Second-order bounds on the kinetic energy of H₂CLi

H₂CLi is planar (yz), with C–Li in that order along the twofold axis z. It has C–H = 1.11 Å, C–Li = 1.91 Å and ∠HCLi = 128°. Ĥ is the Coulomb Hamiltonian of 7 electrons (4 more are frozen) in 9 orbitals: 3a₁² 1b₂² 4a₁² 1b₁¹ of Hartree–Fock (ROHF) in cc-pVDZ, and the 5 virtual combinations with the largest summed exchange integrals with them. Its rounded integrals define a finite-basis problem, not the continuum one. Energies are in Eh, with totals counted from E(ROHF) = −46.398 Eh. The spin-averaged Fock levels are 3a₁ −0.776 (57% on C), 1b₂ −0.451 (53% on C), 4a₁ −0.332 (76% on C), 1b₁ −0.039 (89% on C), 2b₂ 0.893 (52% on H), 5a₁ 1.017, 6a₁ 1.376, 1a₂ 1.377 and 2b₁ 1.393. Percentages are uncertified weights of orbitals on sets of like atoms and, below, of vectors in excitations i → a of the ROHF determinant (only the largest are listed).

ψ is the lowest of 1512 ²B₁ states (in C₂v), and A is the kinetic energy, ½Σp² over the 7 active electrons (in Eh). Operators are projected on these states. Enclose ⟨A⟩ in ψ with a width quadratic in the error of the trial states φ: configuration interaction with at most a given number of unpaired electrons, the seniority. A sharp floor under the second level may be used. Bounds are rounded outwards. Widths are taken from the printed bounds; other table entries, intermediate steps and diagnostics use unrounded values.

As exceptions, shares of the width and ratios quoted in the text come from the printed numbers. The bound s on the sine of φ's angle to ψ is rounded up.

The one-electron matrix of A has the rounded eigenvalues 0.832, 0.845, 0.912, 1.13, 1.813, 1.834, 1.882, 2.343, 2.933. Filling the unrounded ones from either end with 4 up spins and 3 down spins gives A₋ = 6.3 ≤ A ≤ A₊ = 16.15. The second ²B₁ level (87% 1b₂ → 2b₂), rounded down, is β = 0.783. A verified Cholesky factorization of Ĥ − β plus a rank-one term proves that only ψ lies below it (this step needs the whole matrix, and is not timed below). Let E and a be the means in φ, r = (Ĥ − E)φ, σ = ‖r‖ and f = (A − a)φ. By Temple and Eckart, the sine of φ's angle to ψ is at most s = σ/√(σ² + (β − E)²).

For x ⊥ φ, subtracting [Ĥ, |x⟩⟨φ| − |φ⟩⟨x|] from A leaves ⟨A⟩ unchanged since ψ is an eigenstate (the hypervirial theorem). In φ, the mean becomes a′ = a − 2⟨r, x⟩ and the spread ρ = ‖f − Kx‖, where K is Ĥ − E projected off φ. Splitting ψ along and across φ then puts ⟨A⟩ between a′ ∓ 2sρ + s²(A∓ − a′ ∓ 2σ‖x‖), and solving Kx ≈ f removes the term linear in s.

Seniority 5 has E = −0.0575 and σ = 0.02123, so s = 0.02123/√(0.02123² + 0.8405²) ≈ 0.0253. It has a = 7.15562, ‖f‖ = 0.9883 and ⟨r, f⟩ = 0.000199. On f, K has mean 1.4780 and root mean square 1.5240, so the best multiple is x = (1.4780/1.5240²) f = 0.636 f, with ρ = 0.9883×√(1 − (1.4780/1.5240)²) ≈ 0.241. With x minimizing ρ among m vectors f, Kf, …:
m | ms | ρ | ‖x‖ | a′ | 2sρ | lower | upper
0 | – | 0.988 | 0 | 7.15562 | 0.0499 | 7.10 | 7.22
1 | 5 | 0.241 | 0.629 | 7.15537 | 0.0122 | 7.142 | 7.174
2 | 9 | 0.0685 | 0.696 | 7.15577 | 0.00346 | 7.151 | 7.165
4 | 13 | 0.0189 | 0.707 | 7.15554 | 0.000956 | 7.1540 | 7.1623
8 | 19 | 0.00104 | 0.709 | 7.15556 | 5.28×10⁻⁵ | 7.1549 | 7.1614
16 | 28 | 8.58×10⁻⁶ | 0.709 | 7.15556 | 4.33×10⁻⁷ | 7.1549 | 7.1614

At m = 8 the bounds are 7.15556 − 5.28×10⁻⁵ − 0.000638×(0.856 + 0.030) and 7.15556 + 5.28×10⁻⁵ + 0.000638×(8.994 + 0.030). The two terms in ρ are then 1.6% of the width, against 83% at m = 0. The last x is 73% 3a₁ → 5a₁ and 16% 1b₂ → 2b₂, and its largest contributions to a′ − a are −8.7×10⁻⁵ (3a₁ 1b₂ 4a₁ → 2b₂ 5a₁ 6a₁), 1.5×10⁻⁵ (3a₁ 1b₂ 4a₁ → 6a₁ 1a₂ 2b₁) and 1.3×10⁻⁵ (3a₁ 1b₂² 4a₁ → 2b₂ 5a₁ 1a₂ 2b₁).

Diagonalization gives 7.1557, from which these errors are counted. Each row uses the first m within 15% of its best width, and the last column divides its width by 0.0696, the distance from ROHF's 7.0861 to the uncertified true 7.1557 (A₋ or A₊ marks a bound no better than that):
φ | dimension | σ | s | error of a | of the last a′ | width at m = 0 | m used | lower | upper | relative width
ROHF | 1 | 0.375 | 0.432 | −0.070 | −0.053 | 3.4 | 2 | 6.7 | 9.0 | 33
seniority 1 | 112 | 0.286 | 0.335 | −0.046 | −0.030 | 2.5 | 2 | 6.9 | 8.3 | 20
seniority 3 | 772 | 0.191 | 0.225 | −0.022 | −0.016 | 1.5 | 2 | 7.04 | 7.65 | 8.8
seniority 5 | 1372 | 0.0212 | 0.0253 | −3.5×10⁻⁵ | −9.2×10⁻⁵ | 0.12 | 8 | 7.1549 | 7.1614 | 0.093

From seniority 1 to seniority 5, s falls 13-fold, the plain width 21-fold and the corrected one 220-fold. The ROHF value, 7.08605, is first excluded by seniority 5, and that proves that correlation in this space raises ⟨A⟩ by 0.0688 to 0.0754 Eh. Of the uncertified shift, 0.0696, changes of occupation (chiefly 3a₁ −0.012, 1b₂ −0.018, 4a₁ −0.014, 2b₂ +0.016 and 5a₁ +0.013) supply 0.0552. The other 0.0144 is off-diagonal, A_pq times the density matrix, with its largest terms from 3a₁–5a₁ (2×0.623×0.00757 ≈ 0.0094) and 1b₂–2b₂ (2×0.245×0.00864 ≈ 0.0042).

Changing C–Li from 1.91 Å, with new orbitals, seniority 5 gives:
C–Li | ROHF | range | s | m | ρ | a′ | lower | upper
1.70 Å | 7.292 | [6.2, 16.4] | 0.026 | 8 | 0.0011 | 7.3592 | 7.3584 | 7.3653
2.20 Å | 6.925 | [6.1, 16.4] | 0.025 | 8 | 0.0012 | 6.9979 | 6.9973 | 7.0038
2.60 Å | 6.82 | [5.8, 16.8] | 0.025 | 8 | 0.0016 | 6.8968 | 6.8960 | 6.9028
3.10 Å | 6.772 | [5.5, 17.1] | 0.023 | 8 | 0.0015 | 6.8537 | 6.8528 | 6.8592

So ⟨A⟩ falls at each step from 1.70 Å to 3.10 Å.